The Ising ferromagnet in a field on a two-dimensional net with coordination 3 and 4, from its Lee–Yang zeros

The infinite net has sites A to E in each cell (r₁,r₂). The bonds are A–B, A–C, A–D, A–E(0,−1), B–C, B–D, C–D(−1,0), C–E(−1,0), D–E and their translates, where a bare letter means cell 0. Relative to all spins up, each bond of unlike spins has weight u = e^(−2βJ) = 2/5, and each down spin z = e^(−2βh) = 1/3. Bound p = lim (ln Z)/N per site.

Bounds, including that on the zeros' angle, are rounded outwards (lower ones down, upper ones up). Gaps come from the printed numbers.

By Lee and Yang all zeros lie at z = e^(iθ), so p is the mean of g(x) = ½ ln(4/9 + (1/3)x) over x = 2 − 2cos θ in [0, 4], and g's derivatives alternate in sign. The cluster expansion p = Σ bₖzᵏ gives cₖ = ⟨cos kθ⟩ = −k bₖ, and then ⟨x⟩ = 2 − 2c₁, ⟨x²⟩ = 6 − 8c₁ + 2c₂, and so on.

A cell has two sites of coordination 3 and three sites of coordination 4, nine bonds, three triangles and one four-ring. Expanding the density of down spins on Weitz's tree of self-avoiding walks gives, per cell of five sites:
5b₁ = 2u³ + 3u⁴, so c₁ = −128/3125
5b₂ = 6u⁵ + 2u⁶ − 6u⁷ − (9/2)u⁸, so c₂ ≈ −0.02274
5b₃ = 3u⁵ + 3u⁶ + 9u⁷ − 9u⁸ − (97/3)u⁹ − 3u¹⁰ + 21u¹¹ + 10u¹², so c₃ ≈ −0.02647
5b₄ = u⁵ + 6u⁶ + 5u⁷ − 4u⁹ − 66u¹⁰ − 76u¹¹ + 97u¹² + 151u¹³ − 12u¹⁴ − 77u¹⁵ − (105/4)u¹⁶, so c₄ ≈ −0.02749
5b₅ = 5u⁶ + 5u⁷ + 15u⁸ − 11u⁹ − 65u¹⁰ − 62u¹¹ − 166u¹² + 57u¹³ + 714u¹⁴ + (1842/5)u¹⁵ − 724u¹⁶ − 646u¹⁷ + 146u¹⁸ + 289u¹⁹ + (378/5)u²⁰, so c₅ ≈ −0.02571
5b₆ = 2u⁶ + 7u⁷ + 17u⁸ + 6u⁹ − (51/2)u¹⁰ − 173u¹¹ − (521/2)u¹² + 40u¹³ + (349/2)u¹⁴ + 1211u¹⁵ + (4725/2)u¹⁶ − 1538u¹⁷ − (33635/6)u¹⁸ − 1019u¹⁹ + (9085/2)u²⁰ + 2566u²¹ − (1953/2)u²² − 1100u²³ − 231u²⁴, so c₆ ≈ −0.02461
The next cₖ are about −0.0221, −0.0212, −0.0202, −0.0187, −0.0176, −0.0167.

For k = 0, 1, …, the moments mₖ = ⟨xᵏ⟩ begin 1, 6506/3125, then about 6.28220, 21.0088, 73.6825, 265.629. The means of (4 − x)xᵏ begin 5994/3125, then about 2.04548, 4.11995, 10.3528, 29.1011. These means, and the rules and series below, use the unrounded cₖ.

A Gauss, Radau or Lobatto rule replaces the spectrum by a few weighted nodes with the same moments up to order K, fixing none, one or both ends of x's range as nodes. The others are the roots of a polynomial that is orthogonal under the weight which vanishes at those ends. The rule integrates a Hermite interpolant of g, whose remainder has one sign, so rules with a node at 0 give lower bounds and the others upper bounds.
K = 1: Lobatto gives 0.4795 g(0) + 0.5205 g(4) ≈ −0.1944 + 0.1497, so p ≥ −0.045.
   Gauss gives g(2.082), so p ≤ 0.065.
K = 2: Radau gives 0.3101 g(0) + 0.6899 g(3.018) ≈ −0.126 + 0.128, so p ≥ 0.002.
   Radau gives 0.6538 g(1.066) + 0.3462 g(4) ≈ −0.073 + 0.100, so p ≤ 0.027.
K = 3: Lobatto gives 0.22563 g(0) + 0.51140 g(2.0142) + 0.26297 g(4) ≈ −0.09149 + 0.02803 + 0.07565, so p ≥ 0.0121.
   Gauss, from the roots of x² − 4.0711x + 2.1936, gives 0.4834 g(0.6392) + 0.5166 g(3.432) ≈ −0.1013 + 0.1195, so p ≤ 0.0182.
K = 4: Radau, from the roots of x² − 5.0131x + 5.0358, gives 0.17499 g(0) + 0.40623 g(1.3899) + 0.4188 g(3.623) ≈ −0.07095 − 0.01966 + 0.10513, so p ≥ 0.0145.
   Radau, from the roots of x² − 3.0740x + 1.1302, gives 0.3822 g(0.4270) + 0.40833 g(2.6470) + 0.20947 g(4) ≈ −0.10188 + 0.05773 + 0.06026, so p ≤ 0.0162.

Gaps are relative to the last row's midpoint, p ≈ 0.0154, and some odd K are skipped.
K | p ≥ | p ≤ | gap/p
5 | 0.01512 | 0.01557 | 2.9%
6 | 0.01529 | 0.01542 | 0.84%
7 | 0.015337 | 0.015375 | 0.25%
8 | 0.015351 | 0.015363 | 0.078%
10 | 0.01535661 | 0.01535760 | 0.0064%
12 | 0.015357082 | 0.015357175 | 0.00060%
These rules and 12 exact moments took 2 s. Up to K = 1 the lower rules don't beat the trivial p ≥ 0. The cluster expansion begins with about 0.013653 + 0.0012634 + 0.00032677 + 8.4854×10⁻⁵ ≈ 0.01533. Over a range of z, until the bounds grow wide, K = 8 gives:
z | p ≥ | p ≤
1/10 | 0.004219 | 0.004220
1/4 | 0.011121 | 0.011123
1/3 | 0.015351 | 0.015363
1/2 | 0.02490 | 0.02531

The magnetization is M = ⟨(8/9)/(4/9 + (1/3)x)⟩. That function's derivatives have the opposite signs, so the K = 12 rules swap sides and give 0.9646904 ≤ M ≤ 0.9646929. The lowest node of the upper rule for p, x = 0.0772, proves that zeros come within 0.279 radians of z = 1.